The transverse-field Ising model on a triangulated polyhedron with 8 vertices, at Γ = 4

With Pauli matrices on 8 sites, H = C − Γ Σ Xᵢ and C = Σ J ZᵢZⱼ over 18 bonds:
J = 1 on the path 1–2–…–8, 1–3, 1–7, 2–4, 2–5, 2–7, 3–7, 3–8, 4–8, 5–7, 5–8, 6–8
Bound the lowest energy E₀.

Bounds are rounded outwards (lower ones down, upper ones up), and the values g(b) are rounded down before they are summed. Errors come from the printed bounds.

C is least, −6, in 18 configurations, such as {1,3,5,6} down, which frustrates 1–3, 2–4, 2–7, 4–8, 5–6, 7–8. So −6 − 8×4 = −38 ≤ E₀ ≤ −32, the energy with every X = 1. Give each site half of its bonds' energy, of size at most ½Σ|J|. Xᵢ anticommutes with that, so E₀ ≥ −2×√(4² + 1.5²) − √(4² + 2²) − 4×√(4² + 2.5²) − √(4² + 3²) ≥ −36.885. That ignores frustration. Sharing out only 0.6C, and bounding the rest by C's minimum, E₀ ≥ −0.4×6 − 2×√(4² + 0.9²) − √(4² + 1.2²) − 4×√(4² + 1.5²) − √(4² + 1.8²) ≥ −36.251.

No off-diagonal element is positive, so E₀ ≥ min Hψ/ψ over configurations, for any ψ > 0 (Barta). Take ψ = r^(C/2) with r = 0.901. If flipping site i raises C by 2bᵢ, then Hψ/ψ = Σ g(bᵢ) with g(b) = −b/2 − 4×0.901ᵇ, which is at least −5.14 at b = 6, −4.876 at 5, −4.637 at 4, −4.426 at 3, −4.248 at 2, −4.104 at 1, −4 at 0, −3.94 at −1, −3.928 at −2, −3.969 at −3, −4.07 at −4, −4.237 at −5, −4.477 at −6. The worst configuration at each value of C:
C | configurations | down spins of the worst | Hψ/ψ
−6 | 18 | {1,3,5,6} | 2g(3) + g(2) + 4g(1) + g(0) ≥ −33.516
−4 | 52 | {1,4,7} | 2g(4) + 3g(1) + 3g(−1) ≥ −33.406
−2 | 52 | {3,5} | 2g(5) + g(0) + 4g(−1) + g(−2) ≥ −33.44
0 | 40 | {1…6} | g(4) + g(3) + g(1) + 3g(−1) + g(−2) + g(−3) ≥ −32.884
2 | 42 | {1,5} | g(5) + g(3) + 2g(−1) + 2g(−2) + 2g(−3) ≥ −32.976
4 | 24 | {1,4} | g(4) + g(3) + 2g(−1) + 3g(−3) + g(−4) ≥ −32.92
6 | 12 | {7} | g(6) + 2g(−1) + 4g(−3) + g(−4) ≥ −32.966
8 | 8 | {2} | g(5) + g(−1) + g(−2) + 3g(−3) + g(−4) + g(−5) ≥ −32.958
10 | 2 | {4} | g(4) + 6g(−3) + g(−6) ≥ −32.928
12 | 4 | {1} | g(3) + 3g(−3) + 2g(−4) + 2g(−5) ≥ −32.947
18 | 2 | {} | 2g(−3) + g(−4) + 4g(−5) + g(−6) ≥ −33.433
So Barta's bound is E₀ ≥ −33.516.

The eigenvector certifies −32.90009 ≤ E₀ ≤ −32.90008. It has mean X ≈ 0.98, and weight ≈ 0.13 on the 18 minima of C. Optimized Barta and Rayleigh bounds, with sizes counted after symmetry, and errors from that upper end relative to the 0.90008 that it gains below −32:
  log ψ ∝ C (1 parameter): −33.503 (67%) and −32.8925 (0.84%)
  a weight per bond (6 parameters): −33.495 (66%) and −32.8929 (0.80%)
  + ZᵢZⱼ at distance 2 (11 parameters): −32.955 (6.1%) and −32.90002 (<0.01%)
  + any function of each bᵢ (21 parameters): −32.9058 (0.64%) and −32.90008 (<0.01%)
Minimizing ⟨H⟩ subject only to ⟨O†O⟩ ≥ 0 needs no enumeration. It gives −32.917 (1.9%; 37 moments) with O spanned by 1 and single Paulis, −32.917 (1.9%; 88 moments) with bond ZZ too and −32.90013 (<0.01%; 515 moments, 0.4 s) with all bond strings.

The two simple lower bounds at other fields, each retuned, with wC shared out among the sites and the rest bounded by C's minimum:
Γ | w | anticommutation ≥ | r | Barta ≥ | E₀ ≤
0.25 | 0.05 | −7.91 | 0.59 | −7.03 | −6.46
1 | 0.15 | −13.57 | 0.755 | −11.46 | −10.44
3 | 0.45 | −28.69 | 0.8763 | −25.86 | −25.13
10 | 1 | −82.10 | 0.955 | −80.74 | −80.40